Quenched free energy of a disordered Ising ladder

Ising spins ± sit on an infinite two-leg ladder. A step adds a rung, with weight u if its spins are equal or v if not, times x and y for equal spins along the first and second leg. Steps are independently of type A with v = 3 or B with v = 4, with probabilities 2/3 and 1/3, and x = 2, y = 3 and u = 1 throughout. Bound γ = lim ⟨ln Z⟩/N = −βf per step.

Bounds are rounded outwards (lower ones down, upper ones up), as are the least and greatest ratios below. Gaps come from the printed numbers.

The state is the last rung, parallel or opposite. From the old state (row) to the new (column), the transfer matrices are A = [7 15; 5 21] and B = [7 20; 5 28].

By Jensen, averaging Z itself bounds γ from above: (2/3)A + (1/3)B = [21 50; 15 70]/3 has the characteristic polynomial 3λ² − 91λ + 240 and top eigenvalue (91 + √5401)/6 ≈ 27.4152, so γ ≤ 3.3111. Multiplying each type's matrix by some c > 0 only adds ⟨ln c⟩ to γ, but can improve this annealed bound (Morita). Annealing shifts the types' frequencies to 0.611 and 0.389, and c = (5, 4) counters that. It gives [98 230; 70 322]/3, with eigenvalue (210 + 2√7161)/3 ≈ 126.4151, and subtracting (2/3) ln 5 + (1/3) ln 4 leaves γ ≤ 3.3046. Such weights on runs of 2, 3 and 4 steps give 3.3044788, 3.3044788 and 3.3044788. From below, ln Z is convex in the entries' logarithms, so each entry may be replaced by its geometric mean: [7 16.5096; 5 23.1135] has eigenvalue 27.2000, and γ ≥ 3.3032.

End the product of matrices with the column e = (3, 4), which doesn't change γ. A step M after the k steps W multiplies Z by a weighted mean of the ratios of WMe's components to We's, whatever came earlier. So the mean logarithms of the least and greatest ratio bound γ.
k = 0: Ae = (81, 99): 99/4 to 27; Be = (101, 127): 127/4 to 101/3. So (2/3) ln(99/4) + (1/3) ln(127/4) ≤ γ ≤ (2/3) ln 27 + (1/3) ln(101/3), or 3.291 ≤ γ ≤ 3.370.
k = 1: AAe = (2052, 2484): 276/11 to 76/3; ABe = (2612, 3172): 3172/99 to 2612/81; BAe = (2547, 3177): 25.015 to 25.218; BBe = (3247, 4061): 31.976 to 32.149. The unrounded ratios give (4/9) ln(276/11) + (2/9) ln(3172/99) + (2/9) ln(3177/127) + (1/9) ln(4061/127) ≤ γ ≤ (4/9) ln(76/3) + (2/9) ln(2612/81) + (2/9) ln(2547/101) + (1/9) ln(3247/101), or 3.3031 ≤ γ ≤ 3.3112.
k = 2: AAAe = (51624, 62424): 578/23 to 478/19; AABe = (65864, 79672): 866/27 to 32.098; ABAe = (65484, 79452): 25.047 to 25.071; ABBe = (83644, 101516): 32.003 to 32.023; BAAe = (64044, 79812): 25.121 to 25.145; BABe = (81724, 101876): 32.066 to 32.087; BBAe = (81369, 101691): 25.040 to 25.060; BBBe = (103949, 129943): 31.997 to 32.014. The unrounded ratios give 3.30433 ≤ γ ≤ 3.30520.
k = 3: AAAAe = (1297728, 1569024): 25.134 to 25.139; AAABe = (1656128, 2002432): 32.077 to 32.081; AABAe = (1650168, 1995912): 25.051 to 25.055; AABBe = (2108248, 2550056): 32.006 to 32.010; ABAAe = (1645488, 1996272): 25.125 to 25.129; ABABe = (2100208, 2548016): 32.069 to 32.073; ABBAe = (2094948, 2542356): 25.043 to 25.047; ABBBe = (2676788, 3248548): 32.000 to 32.003; BAAAe = (1609848, 2005992): 25.133 to 25.137; BAABe = (2054488, 2560136): 32.077 to 32.080; BABAe = (2047428, 2552076): 25.050 to 25.053; BABBe = (2615828, 3260668): 32.006 to 32.009; BBAAe = (2044548, 2554956): 25.124 to 25.127; BBABe = (2609588, 3261148): 32.069 to 32.072; BBBAe = (2603403, 3254193): 25.043 to 25.046; BBBBe = (3326503, 4158149): 31.999 to 32.002. The unrounded ratios give 3.304463 ≤ γ ≤ 3.304556.

Gaps are relative to the plain annealed bound's excess over the last row's midpoint, 0.0066.
k | sequences | γ ≥ | γ ≤ | gap | time
3 | 16 | 3.304463 | 3.304556 | 1.4% | <0.01 s
4 | 32 | 3.3044770 | 3.3044871 | 0.15% | <0.01 s
5 | 64 | 3.3044785 | 3.3044797 | 0.018% | <0.01 s
6 | 128 | 3.30447874 | 3.30447886 | 0.0018% | <0.01 s

The periodic chain ABA = [3668 13620; 4420 16548] grows at 3.3043 per step, below γ. Long pure stretches, with eigenvalues 14 + 2√31 and 32, give 3.3048, above γ.